Effective mass along ∇x from the ground state's density, in a face-centred cubic lattice with space group Fm3̄m

In the infinite continuum, H = −∇² + (∇²√ρ)/√ρ has ground state √ρ, where

ρ = 1 − 0.9 C₁
C₁ = cos x cos y cos z

For small k along ∇x the lowest band is φ|k|². Bound φ = m/m*, which is also a mean-field condensate's superfluid fraction at this density.

Bounds are rounded outwards (lower ones down, upper ones up). Percentages come from the printed numbers.

For periodic u, the state √ρ exp(iκ(x + u)) has energy κ²J, where J = ⟨ρ|∇(x + u)|²⟩ is a mean over the cell. The best u is exact to order κ², so φ = min J. Term by term, 0.1 ≤ ρ ≤ 1.9, so φ ≥ 0.1. By Cauchy–Schwarz, any conserved current also gives a lower bound. A uniform one gives φ ≥ 1/⟨1/ρ⟩ ≥ 0.84, and straight streamlines (Leggett) the mean of each line's harmonic mean, φ ≥ 0.88. At fixed x, ρ averages to 1, so no u(x) improves on φ ≤ 1.

Any u has a residual r = ∇·ρ∇(x + u), and correcting it would lower J by exactly ⟨r (−∇·ρ∇)⁻¹ r⟩. Replacing ρ there by its extremes puts the minimum between J − R/0.1 and J − R/1.9, where R = ⟨r (−∇²)⁻¹ r⟩. These four waves are needed, with −∇²f = tf:

wave | t | mean square
f₁ = sin x cos y cos z | 3 | 1/8
f₂ = sin 2x | 4 | 1/2
f₃ = sin 2x cos 2y + sin 2x cos 2z | 8 | 1/2
f₄ = sin 2x cos 2y cos 2z | 12 | 1/8

∇x·∇C₁ = −f₁. So u = 0 has r = 0.9 f₁ and R = 0.9²×(1/8)/3 ≈ 0.03375, giving 0.662 ≤ φ ≤ 0.983, which gains nothing from below. Next vary u in f₁.

−∇·(C₁∇f₁) = (1/4) f₂ + (1/2) f₃ + (3/4) f₄

With coefficient c₁, J = 1 − 0.225 c₁ + 0.375 c₁². Near its minimum, u = 0.3 f₁ has J ≈ 0.9663 and
r = 0.0675 f₂ + 0.135 f₃ + 0.2025 f₄.
Then R ≈ 0.00214 (53% from f₃, 27% from f₂ and the rest from f₄), so 0.944 ≤ φ ≤ 0.966. The best u has the symmetry of ∇x·∇ρ, and all such waves up to a cutoff give:

symmetrized waves in u | J ≤ | φ ≥ | φ ≤ | width/(1 − φ) | time
1 with t ≤ 3 | 0.967 | 0.944 | 0.966 | 60% | 0.7 ms
3 with t ≤ 8 | 0.9645 | 0.9577 | 0.9641 | 17% | 0.7 ms
7 with t ≤ 16 | 0.9637 | 0.9623 | 0.9636 | 3.6% | 0.7 ms
16 with t ≤ 27 | 0.96345 | 0.96328 | 0.96345 | 0.46% | 0.7 ms
36 with t ≤ 52 | 0.963418 | 0.963396 | 0.963417 | 0.057% | 1 ms
83 with t ≤ 99 | 0.9634130 | 0.9634117 | 0.9634130 | 0.0036% | 8 ms
184 with t ≤ 172 | 0.96341269 | 0.96341263 | 0.96341269 | 0.00016% | 4 ms

So 1.03797677 ≤ m*/m ≤ 1.03797685. Second order in ρ − 1 gives 1 − 0.03375, which is provably too high, by about 7.8% of 1 − φ.

Changing the modulation gives:

ρ | second order | certified φ
1 − 0.45 C₁ | 0.9916 | [0.9914, 0.9915]